Seven quantum particles joined as a network of 10 bonds: bounds from springs

Seven distinguishable particles of mass 1, except that numbers 4 and 7 have mass 2, move in the two-dimensional continuum at zero total momentum. They are bonded along 12, 13, 15, 17, 23, 34, 36, 45, 56, 67, and H = Σpᵢ²/2mᵢ + Σ_bonds v(r), with ħ = 1. Bound the ground-state energy E for v = −1/r and v = r.

Bounds are rounded outwards (lower ones down, upper ones up), and the constants in their formulas in the safe direction. Percentages come from the printed numbers.

If the kinetic energy is at least Σap², with each p conjugate to its bond, then E is at least the sum of the lowest levels e(a) of ap² + v. The naive split divides each particle's 1/2m equally among its bonds. Any springs kr²/2 on the bonds give a split that wastes nothing: if their ground state has ⟨r²⟩ = D on a bond, then a = kD²/2 and p = Σₗ⟨rₗ·r⟩pₗ/⟨r²⟩ (optimized Hall–Post). In the tables D, a and e are rounded down in turn, and sums count each bond of a row. For k = 1 the normal modes' z = ω² solve (2z³ − 16z² + 38z − 27)(2z³ − 20z² + 54z − 31) = 0, and are 0.784, 1.34, 2.32, 3.40, 4.34, 5.82, so Σω = ΣD ≈ 9.91.
bonds | naive a | D | a
12, 23 | 1/8 + 1/4 = 3/8 | 1.070664 | 0.573160
13 | 1/8 + 1/8 = 1/4 | 0.928866 | 0.431396
15, 36 | 1/8 + 1/6 = 7/24 | 1.015660 | 0.515782
17, 34 | 1/8 + 1/8 = 1/4 | 0.924094 | 0.426974
45, 67 | 1/8 + 1/6 = 7/24 | 0.953105 | 0.454204
56 | 1/6 + 1/6 = 1/3 | 1.049293 | 0.550507

For v = −1/r, scaling gives e(a) = −1/a. The best springs obey k ∝ 1/D^(3/2), solved by iteration (0.06 s) and rounded.
bond | naive e | e at k = 1 | tuned k | D | a | e
12 (×2) | −2.667 | −1.745 | 0.63 | 1.3027 | 0.5345 | −1.871
13 | −4.000 | −2.319 | 0.92 | 1.0125 | 0.4715 | −2.121
15 (×2) | −3.429 | −1.939 | 0.78 | 1.1273 | 0.4956 | −2.018
17 (×2) | −4.000 | −2.343 | 1 | 0.9573 | 0.4582 | −2.183
45 (×2) | −3.429 | −2.202 | 0.92 | 1.0106 | 0.4698 | −2.129
56 | −3.000 | −1.817 | 0.72 | 1.1894 | 0.5092 | −1.964
Summing over bonds gives E ≥ −34.050 (naive), −20.594 (k = 1) and −20.487 (tuned k). Parabolas α + 1.31 kr²/2 that touch v lie above it, so envelope theory gives Σα + Σω ≤ −15.378 + 8.963 × √1.31, and E ≤ −5.119. A Gaussian with variances sD has ⟨H⟩ ≤ 2.2406/s − 12.006/√s, so E ≤ −16.083 at s = 0.139. Write it as exp(−ρ²/4s). Any function of this hyperradius ρ sees at most −0.74687∇² − 38.925/ρ in 12 dimensions, the operator that reproduces those terms, so E ≤ −16.765.
Thus −20.487 ≤ E ≤ −16.765. Relative to the best upper bound, the three splits fall short by 103%, 23% and 22%, and the envelope misses by 69%. Tuning the springs closes 3% of the gap left at k = 1.

For v = r, scaling gives e(a) ≥ 1.73721 a^(1/3). The best springs obey k ∝ 1/√D, solved by iteration (0.06 s) and rounded.
bond | naive e | e at k = 1 | tuned k | D | a | e
12 (×2) | 1.252 | 1.44303 | 0.92 | 1.109194 | 0.565943 | 1.43695
13 | 1.094 | 1.31263 | 0.99 | 0.943859 | 0.440980 | 1.32228
15 (×2) | 1.152 | 1.39318 | 0.95 | 1.038034 | 0.511819 | 1.38960
17 (×2) | 1.094 | 1.30813 | 1 | 0.930938 | 0.433322 | 1.31458
45 (×2) | 1.152 | 1.33537 | 0.98 | 0.965708 | 0.456970 | 1.33807
56 | 1.204 | 1.42377 | 0.93 | 1.078853 | 0.541224 | 1.41572
Summing over bonds gives E ≥ 11.598 (naive), 13.69582 (k = 1) and 13.69640 (tuned k). Parabolas α + 1.05 kr²/2 that touch v lie above it, so envelope theory gives Σα + Σω ≤ 4.955 + 9.706 × √1.05, and E ≤ 14.901. A Gaussian with variances sD has ⟨H⟩ ≤ 2.42641/s + 12.5951 √s, so E ≤ 13.748 at s = 0.529. Functions of its hyperradius see at most −0.808804∇² + 3.71235 ρ in 12 dimensions, so E ≤ 13.735.
Thus 13.69640 ≤ E ≤ 13.735. Relative to the best upper bound, the three splits fall short by 16%, 0.29% and 0.28%, and the envelope misses by 8.5%. Tuning the springs closes 1% of the gap left at k = 1.